H₄³⁺ as a square, lowest π state: a lower bound from the local energy, built term by term

An electron moves around these fixed nuclei, with positions (x, y, z) in bohr:
  1: charge 1 at (1.6, 1.6, 0)
  2: charge 1 at (−1.6, 1.6, 0)
  3: charge 1 at (−1.6, −1.6, 0)
  4: charge 1 at (1.6, −1.6, 0)
E is the lowest level that is odd in z. In atomic units, without the constant repulsion between the nuclei, H = −∇²/2 + V, where V is the sum over the nuclei of −(charge)/(distance from the nucleus). The lowest such state is χ = z times a positive function, as it has no nodes beyond those that its symmetry forces. Since ∇²χ = 0, ∇²(χf) = χΔf, where Δf = ∇²f + 2∇χ·∇f/χ.
A variational calculation with many Gaussians gives E ≈ −0.9190 (computed). The task is to prove a lower bound without a basis set.

Terms that are alike share a coefficient, and are written as sums:
  Σ is over all the nuclei
  Σ_K is over the pairs (1, 2), (1, 4), (2, 3) and (3, 4), 3.2 apart
  Σ_L is over the pairs (1, 3) and (2, 4), 4.5 apart
  Σ_T is over the triples (1, 2, 3), (1, 4, 3), (2, 1, 4) and (2, 3, 4)
Inside a sum, a, b and d are the electron's distances from the first, second and third nucleus. So |∇a| = 1 and Δa = 4/a, and c = ∇a·∇b is the cosine of the angle between the directions to the two nuclei. Also r² = x² + y² + z².

The local energy of φ = χ exp(−S) is
  W = Hφ/φ = V + ΔS/2 − |∇S|²/2.
For any state ψ of this symmetry, integration by parts gives ⟨ψ|H − W|ψ⟩ = ∫|∇ψ − ψ∇φ/φ|²/2 ≥ 0, so E ≥ inf W (Barta's inequality). Here S must be finite inside the region. It may have cusps, but no kink across a surface, which would add a delta function to W. W is concave in the coefficients of S, so optimizing them is a convex problem with one constraint for each configuration, and only a few constraints are active. Adding a multiple of f to S changes W at the rate Δf/2 − ∇S·∇f. It can raise the best bound by at most its coefficient times the sum of these rates, weighted by the active constraints' Lagrange multipliers. Limits are for ε → 0⁺. Where W diverges, the constraint is that its leading coefficient is not negative, and the rates are those of that coefficient. The rates use the printed coefficients. Multipliers and optimized values are only computed. The multipliers add up to 1, apart from those where W diverges, and negligible ones are left out. “Proved” means that W ≥ the bound was verified for all configurations by interval arithmetic on boxes, with 1/r as a coordinate far away, and with each pole bounded through its coefficient. Proved bounds are rounded down, and the gaps and their percentages come from the bounds and E as printed.

Start with S = α Σ(a), a product of orbitals on all the nuclei. W's poles at the nuclei must not be negative, so α ≥ 1/2. But far away all the ∇a are parallel, so |∇S|² tends to at least 4, and the best bound is only −2. S needs each cusp only near its own nucleus.

Each new term comes from a scan of simple ones, with additive constants sized from the variational calculation. Every candidate in turn is added, with all the coefficients roughly optimized, and one is picked by how close its bound comes to the computed E, with a penalty for a long formula. The other candidates shown are sampled afterwards, favouring those that gain, but leaving out any that beat it or nearly tie. Pairs of the candidates shown are tried too, though some may be skipped. A pair is kept only if it looks clearly better than those tried that include the term picked and have no tiny coefficient. The search also tries dropping a term that it added earlier, or changing any additive constant in it. These tries are reported only when they are adopted.

Round 1. About 100 candidates are tried for a term βf, including these:
  f = Σ_L((a − b)²), Δf = Σ_L(20 − 8a/b − 8b/a − 4c).
  f = ln(20 + r²), Δf = 10/(20 + r²) − 4r²/(20 + r²)².
  f = Σ_L(ln(5 + ab)), Δf = Σ_L(4a/(b(5 + ab)) + 4b/(a(5 + ab)) + 2c/(5 + ab) − a²/(5 + ab)² − b²/(5 + ab)² − 2abc/(5 + ab)²).
  f = Σ_L(ln(20 + (a − b)²)), Δf = Σ_L(8(a − b)/(a(20 + (a − b)²)) − 8(a − b)/(b(20 + (a − b)²)) + 4(1 − c)/(20 + (a − b)²) + 8(a − b)²(c − 1)/(20 + (a − b)²)²).
  f = ln(Σ(exp(−0.4a))), for which, with m for the sum, ∇m = Σ((−0.4 exp(−0.4a))∇a), Δm = Σ((0.16 − 1.6/a) exp(−0.4a)) and Δf = Δm/m − |∇m|²/m².
  f = Σ_L(ln(20 + ab)), Δf = Σ_L(4a/(b(20 + ab)) + 4b/(a(20 + ab)) + 2c/(20 + ab) − a²/(20 + ab)² − b²/(20 + ab)² − 2abc/(20 + ab)²).
With all the coefficients optimized again:
  f | best β | bound
  Σ_L((a − b)²) | −0.023 | −0.954
  ln(20 + r²) | no gain (meaning under about 1% of what is left to gain)
  Σ_L(ln(5 + ab)) | 1.3 | −1.013
  Σ_L(ln(20 + (a − b)²)) | −0.85 | −1.029
  ln(Σ(exp(−0.4a))) | −1.9 | −0.937
  Σ_L(ln(20 + ab)) | 1.8 | −1.014
Keep ln(Σ(exp(−0.4a))), so that S = α Σ(a) + β ln(Σ(exp(−0.4a))).
With β = −1.9 and α = 0.1, E ≥ −0.9375 is proved, which leaves a gap of 0.019 to the computed E.
At the optimum, the active constraints are:
  (1) (0, 0, 2.2), 3.2 from nuclei 1, 2, 3 and 4: multiplier 0.77
  (2) (2.43, 2.43, 0), 1.2 from nucleus 1: multiplier 0.23

Round 2. About 90 candidates are tried for a term γf, including these:
  f = Σ(√(20 + a²)), Δf = Σ(5/√(20 + a²) − a²/((20 + a²)√(20 + a²))).
  f = Σ(a²/(10 + a)), Δf = Σ(10/(10 + a) − 8a/(10 + a)² + 2a²/(10 + a)³).
  f = Σ(1/(5 + a²)), Δf = Σ(8a²/(5 + a²)³ − 10/(5 + a²)²).
  f = Σ(√(2 + a²)), Δf = Σ(5/√(2 + a²) − a²/((2 + a²)√(2 + a²))).
  f = Σ_L(ln(20 + (a − b)²)).
  f = Σ_L((a − b)²/(a + b)²), Δf = Σ_L(8(a − b)/(a(a + b)²) − 8(a − b)/(b(a + b)²) + 4(1 − c)/(a + b)² − 8(a − b)²/(a(a + b)³) − 8(a − b)²/(b(a + b)³) + 12(1 + c)(a − b)²/(a + b)⁴).
With all the coefficients optimized again:
  f | rates at (1), (2) | weighted sum | best γ | bound
  Σ(√(20 + a²)) | 0.41, −0.77 | 0.14 | 0.086 | −0.9256
  Σ(a²/(10 + a)) | 0.29, −0.56 | 0.095 | 0.085 | −0.9287
  Σ(1/(5 + a²)) | 0.022, −0.0084 | 0.015 | 0.69 | −0.9268
  Σ(√(2 + a²)) | 0.35, −0.92 | 0.058 | 0.052 | −0.9341
  Σ_L(ln(20 + (a − b)²)) | 0.21, −0.24 | 0.11 | 0.045 | −0.9328
  Σ_L((a − b)²/(a + b)²) | 0.10, −0.12 | 0.049 | 0.056 | −0.9345
Keep Σ(√(20 + a²)), so that S = α Σ(a) + β ln(Σ(exp(−0.4a))) + γ Σ(√(20 + a²)).
With γ = 0.086, β = −2.1 and α = 0.0297, E ≥ −0.9258 is proved, which leaves a gap of 0.0068.
At the optimum, the active constraints are:
  (1) (0, 0, 1.5), 2.7 from nuclei 1, 2, 3 and 4: multiplier 0.57
  (2) (2.8, 2.8, 0), 1.7 from nucleus 1: multiplier 0.35
  (3) (4.6, 4.6, 0), 4.2 from nucleus 1: multiplier 0.08

Round 3. About 70 candidates are tried for a term δf, including these:
  f = Σ(1/(20 + a²)), Δf = Σ(8a²/(20 + a²)³ − 10/(20 + a²)²).
  f = Σ_L(ln(20 + (a − b)²)).
  f = Σ_K((a − b)²), Δf = Σ_K(20 − 8a/b − 8b/a − 4c).
  f = Σ_K(ab/(1 + a + b)), Δf = Σ_K(4a/(b(1 + a + b)) + 4b/(a(1 + a + b)) + 2c/(1 + a + b) − 2a(3 + c)/(1 + a + b)² − 2b(3 + c)/(1 + a + b)² + 4ab(1 + c)/(1 + a + b)³).
  f = Σ_L((a − b)⁴), Δf = Σ_L(16(a − b)³/a − 16(a − b)³/b + 24(1 − c)(a − b)²).
  f = Σ(1/(2 + a²)), Δf = Σ(8a²/(2 + a²)³ − 10/(2 + a²)²).
With all the coefficients optimized again:
  f | rates at (1), (2), (3) | weighted sum | best δ | bound
  Σ(1/(20 + a²)) | −0.011, 0.0091, 0.013 | −0.0020 | −0.80 | −0.9247
  Σ_L(ln(20 + (a − b)²)) | 0.28, −0.14, −0.033 | 0.11 | 0.043 | −0.9216
  Σ_K((a − b)²) | 5.6, −7.5, −1.7 | 0.43 | 0.0057 | −0.9242
  Σ_K(ab/(1 + a + b)) | 0.55, −0.74, −1.7 | −0.082 | −0.018 | −0.9251
  Σ_L((a − b)⁴) | 0, −320, −90 | −120 | −0.000047 | −0.9205
  Σ(1/(2 + a²)) | 0.0014, 0.085, 0.037 | 0.034 | 0.037 | −0.9249
Keep Σ_L((a − b)⁴), so that S = α Σ(a) + β ln(Σ(exp(−0.4a))) + γ Σ(√(20 + a²)) + δ Σ_L((a − b)⁴).
With δ = −0.000047, γ = 0.088, β = −1.96 and α = 0.0409, E ≥ −0.92057 is proved, which leaves a gap of 0.0016.
At the optimum, the active constraints are:
  (1) (1.4, 0, 1.6), 2.3 from nuclei 1 and 4: multiplier 0.68
  (2) (2.12, 2.13, 1.33), 1.5 from nucleus 1: multiplier 0.19
  (3) (5.3, 0, 3.6), 5.4 from nuclei 1 and 4: multiplier 0.13

Round 4. Try other constants in the term Σ(√(20 + a²)), written as Σ(√(k + a²)):
  k = 3: −0.92739
  k = 10: −0.92015
  k = 50: −0.92329
  k = 100: −0.92542
Keep k = 10, so that S = α Σ(a) + β ln(Σ(exp(−0.4a))) + γ Σ(√(10 + a²)) + δ Σ_L((a − b)⁴).
With δ = −0.000056, γ = 0.098, β = −1.98 and α = 0.0207, E ≥ −0.92021 is proved, which leaves a gap of 0.0012.
At the optimum, the active constraints are:
  (1) (1.6, 0, 2.9), 3.3 from nuclei 1 and 4: multiplier 0.6
  (2) (1.08, 1.08, 1.24), 1.4 from nucleus 1: multiplier 0.39
  (3) (1.8, 1.8, 0), 0.28 from nucleus 1: multiplier 0.01

Round 5. About 70 candidates are tried for a term ηf, including these:
  f = Σ_K(1/(a² + b²)), Δf = Σ_K(−20/(a² + b²)² + 8a²/(a² + b²)³ + 8b²/(a² + b²)³ + 16abc/(a² + b²)³).
  f = Σ_T(1/(a + b + d)).
  f = 1/Σ(1/(1 + a)), for which, with m for the sum, ∇m = Σ((−1/(1 + a)²)∇a), Δm = Σ(2/(1 + a)³ − 4/(a(1 + a)²)) and Δf = 2|∇m|²/m³ − Δm/m².
  f = Σ_T(ln(a + b + d)).
  f = Σ(1/(20 + a²)).
With all the coefficients optimized again:
  f | rates at (1), (2), (3) | weighted sum | best η | bound
  Σ_K(1/(a² + b²)) | 0.039, −0.029, 0.021 | 0.012 | 0.0069 | −0.92008
  Σ_T(1/(a + b + d)) | 0.040, −0.045, −0.21 | 0.0044 | 0.029 | −0.92006
  1/Σ(1/(1 + a)) | −0.084, 0.11, 1.8 | 0.011 | 0.067 | −0.91977
  Σ_T(ln(a + b + d)) | −0.38, 0.47, 1.8 | −0.027 | −0.011 | −0.91996
  Σ(1/(20 + a²)) | 0.0089, −0.010, −0.0043 | 0.0014 | 0.53 | −0.91980
Keep 1/Σ(1/(1 + a)), so that S = α Σ(a) + β ln(Σ(exp(−0.4a))) + γ Σ(√(10 + a²)) + δ Σ_L((a − b)⁴) + η/Σ(1/(1 + a)).
With η = 0.07, δ = −0.000046, γ = 0.099, β = −1.921 and α = 0.0214, E ≥ −0.91981 is proved, which leaves a gap of 0.00081.

In all, S = 0.0214 Σ(a) − 1.921 ln(Σ(exp(−0.4a))) + 0.099 Σ(√(10 + a²)) − 0.000046 Σ_L((a − b)⁴) + 0.07/Σ(1/(1 + a))
gives E ≥ −0.91981. The gap is 0.088% of the binding energy, −E.